Supersymmetric fermions on a graph of eight sites and 13 bonds

Spinless fermions may not occupy both ends of a bond, and the bonds are 1–2, 1–3, 2–4, 2–5, 3–4, 3–6, 3–7, 4–5, 4–7, 5–7, 5–8, 6–8, 7–8. Pᵢ projects on the states with all neighbours of i empty, and H = Σᵢ λᵢ²Pᵢ + Σ λᵢλⱼ(Pᵢc†ᵢcⱼPⱼ + h.c.), the second sum over bonds. Find the lowest eigenvalue E₀, and the particle numbers N at which it occurs, for
  (a) λ = (2, 2, 1, 1, 1, 2, 1, 2)
  (b) λ = (1, 1, 1, 1, 1, 1, 1, 1)
  (c) λ = (1, 1, 1, 2, 1, 1, 2, 1)

(a) Q = Σ λᵢcᵢPᵢ has Q² = 0 and QQ† + Q†Q = H. So H ≥ 0, and Q pairs every state of positive energy with one of the other parity. Counting configurations by N gives Witten's index 1 − 8 + 15 − 6 = 2, so E₀ = 0. With kets listing the occupied sites, created in ascending order, Q|i⟩ = λᵢ|∅⟩ and
  Q|14⟩ = −|1⟩ + 2|4⟩; Q|15⟩ = −|1⟩ + 2|5⟩; Q|16⟩ = −2|1⟩ + 2|6⟩; Q|17⟩ = −|1⟩ + 2|7⟩; Q|18⟩ = −2|1⟩ + 2|8⟩; Q|23⟩ = −|2⟩ + 2|3⟩; Q|26⟩ = −2|2⟩ + 2|6⟩; Q|27⟩ = −|2⟩ + 2|7⟩; Q|28⟩ = −2|2⟩ + 2|8⟩; Q|35⟩ = −|3⟩ + |5⟩; Q|38⟩ = −2|3⟩ + |8⟩; Q|46⟩ = −2|4⟩ + |6⟩; Q|48⟩ = −2|4⟩ + |8⟩; Q|56⟩ = −2|5⟩ + |6⟩; Q|67⟩ = −|6⟩ + 2|7⟩
  Q|146⟩ = 2|14⟩ − |16⟩ + 2|46⟩; Q|148⟩ = 2|14⟩ − |18⟩ + 2|48⟩; Q|156⟩ = 2|15⟩ − |16⟩ + 2|56⟩; Q|167⟩ = |16⟩ − 2|17⟩ + 2|67⟩; Q|238⟩ = 2|23⟩ − |28⟩ + 2|38⟩; Q|267⟩ = |26⟩ − 2|27⟩ + 2|67⟩
On N = 1 to 3, Q has the ranks 1, 7, 6, whatever the λ, as rescaling each ket by the product of its λᵢ shows. A sector has as many zero-energy states as configurations, minus the ranks of Q into it and out of it. At N = 2 the number of zero-energy states is 15 − 7 − 6 = 2, such as |14⟩ − 9|15⟩ − 8|16⟩ − 4|17⟩ + 14|18⟩ + 4|23⟩ + 8|26⟩ + 4|27⟩ − 12|28⟩ + 28|35⟩ − 10|38⟩ − 5|46⟩ + 6|48⟩ + 5|56⟩. On that state Q gives the coefficients −1 + 9 + 16 + 4 − 28 on |1⟩, −4 − 16 − 4 + 24 on |2⟩, 8 − 28 + 20 on |3⟩, 2 + 10 − 12 on |4⟩, −18 + 28 − 10 on |5⟩, −16 + 16 − 5 + 5 on |6⟩, −8 + 8 on |7⟩, 28 − 24 − 10 + 6 on |8⟩, and Q† gives 2 + 8 − 10 on |146⟩, 2 − 14 + 12 on |148⟩, −18 + 8 + 10 on |156⟩, −8 + 8 on |167⟩, 8 + 12 − 20 on |238⟩, 8 − 8 on |267⟩. All these sums vanish. So E₀ = 0, and it occurs only at N = 2.

(b) Now
  Q|14⟩ = −|1⟩ + |4⟩; Q|15⟩ = −|1⟩ + |5⟩; Q|16⟩ = −|1⟩ + |6⟩; Q|17⟩ = −|1⟩ + |7⟩; Q|18⟩ = −|1⟩ + |8⟩; Q|23⟩ = −|2⟩ + |3⟩; Q|26⟩ = −|2⟩ + |6⟩; Q|27⟩ = −|2⟩ + |7⟩; Q|28⟩ = −|2⟩ + |8⟩; Q|35⟩ = −|3⟩ + |5⟩; Q|38⟩ = −|3⟩ + |8⟩; Q|46⟩ = −|4⟩ + |6⟩; Q|48⟩ = −|4⟩ + |8⟩; Q|56⟩ = −|5⟩ + |6⟩; Q|67⟩ = −|6⟩ + |7⟩
  Q|146⟩ = |14⟩ − |16⟩ + |46⟩; Q|148⟩ = |14⟩ − |18⟩ + |48⟩; Q|156⟩ = |15⟩ − |16⟩ + |56⟩; Q|167⟩ = |16⟩ − |17⟩ + |67⟩; Q|238⟩ = |23⟩ − |28⟩ + |38⟩; Q|267⟩ = |26⟩ − |27⟩ + |67⟩
On N = 1 to 3, Q has the ranks 1, 7, 6. At N = 2 the number of zero-energy states is 15 − 7 − 6 = 2, such as |14⟩ − 3|15⟩ − |16⟩ − |17⟩ + 4|18⟩ + |23⟩ + |26⟩ + |27⟩ − 3|28⟩ + 5|35⟩ − 4|38⟩ − 2|46⟩ + 3|48⟩ + 2|56⟩. On that state Q gives the coefficients −1 + 3 + 1 + 1 − 4 on |1⟩, −1 − 1 − 1 + 3 on |2⟩, 1 − 5 + 4 on |3⟩, 1 + 2 − 3 on |4⟩, −3 + 5 − 2 on |5⟩, −1 + 1 − 2 + 2 on |6⟩, −1 + 1 on |7⟩, 4 − 3 − 4 + 3 on |8⟩, and Q† gives 1 + 1 − 2 on |146⟩, 1 − 4 + 3 on |148⟩, −3 + 1 + 2 on |156⟩, −1 + 1 on |167⟩, 1 + 3 − 4 on |238⟩, 1 − 1 on |267⟩. All these sums vanish. So E₀ = 0, and it occurs only at N = 2.

(c) Now
  Q|14⟩ = −2|1⟩ + |4⟩; Q|15⟩ = −|1⟩ + |5⟩; Q|16⟩ = −|1⟩ + |6⟩; Q|17⟩ = −2|1⟩ + |7⟩; Q|18⟩ = −|1⟩ + |8⟩; Q|23⟩ = −|2⟩ + |3⟩; Q|26⟩ = −|2⟩ + |6⟩; Q|27⟩ = −2|2⟩ + |7⟩; Q|28⟩ = −|2⟩ + |8⟩; Q|35⟩ = −|3⟩ + |5⟩; Q|38⟩ = −|3⟩ + |8⟩; Q|46⟩ = −|4⟩ + 2|6⟩; Q|48⟩ = −|4⟩ + 2|8⟩; Q|56⟩ = −|5⟩ + |6⟩; Q|67⟩ = −2|6⟩ + |7⟩
  Q|146⟩ = |14⟩ − 2|16⟩ + |46⟩; Q|148⟩ = |14⟩ − 2|18⟩ + |48⟩; Q|156⟩ = |15⟩ − |16⟩ + |56⟩; Q|167⟩ = 2|16⟩ − |17⟩ + |67⟩; Q|238⟩ = |23⟩ − |28⟩ + |38⟩; Q|267⟩ = 2|26⟩ − |27⟩ + |67⟩
On N = 1 to 3, Q has the ranks 1, 7, 6. At N = 2 the number of zero-energy states is 15 − 7 − 6 = 2, such as 18|14⟩ − 51|15⟩ − 3|16⟩ − 6|17⟩ + 30|18⟩ + 28|23⟩ + 3|26⟩ + 6|27⟩ − 43|28⟩ + 99|35⟩ − 71|38⟩ − 24|46⟩ + 42|48⟩ + 48|56⟩. On that state Q gives the coefficients −36 + 51 + 3 + 12 − 30 on |1⟩, −28 − 3 − 12 + 43 on |2⟩, 28 − 99 + 71 on |3⟩, 18 + 24 − 42 on |4⟩, −51 + 99 − 48 on |5⟩, −3 + 3 − 48 + 48 on |6⟩, −6 + 6 on |7⟩, 30 − 43 − 71 + 84 on |8⟩, and Q† gives 18 + 6 − 24 on |146⟩, 18 − 60 + 42 on |148⟩, −51 + 3 + 48 on |156⟩, −6 + 6 on |167⟩, 28 + 43 − 71 on |238⟩, 6 − 6 on |267⟩. All these sums vanish. So E₀ = 0, and it occurs only at N = 2.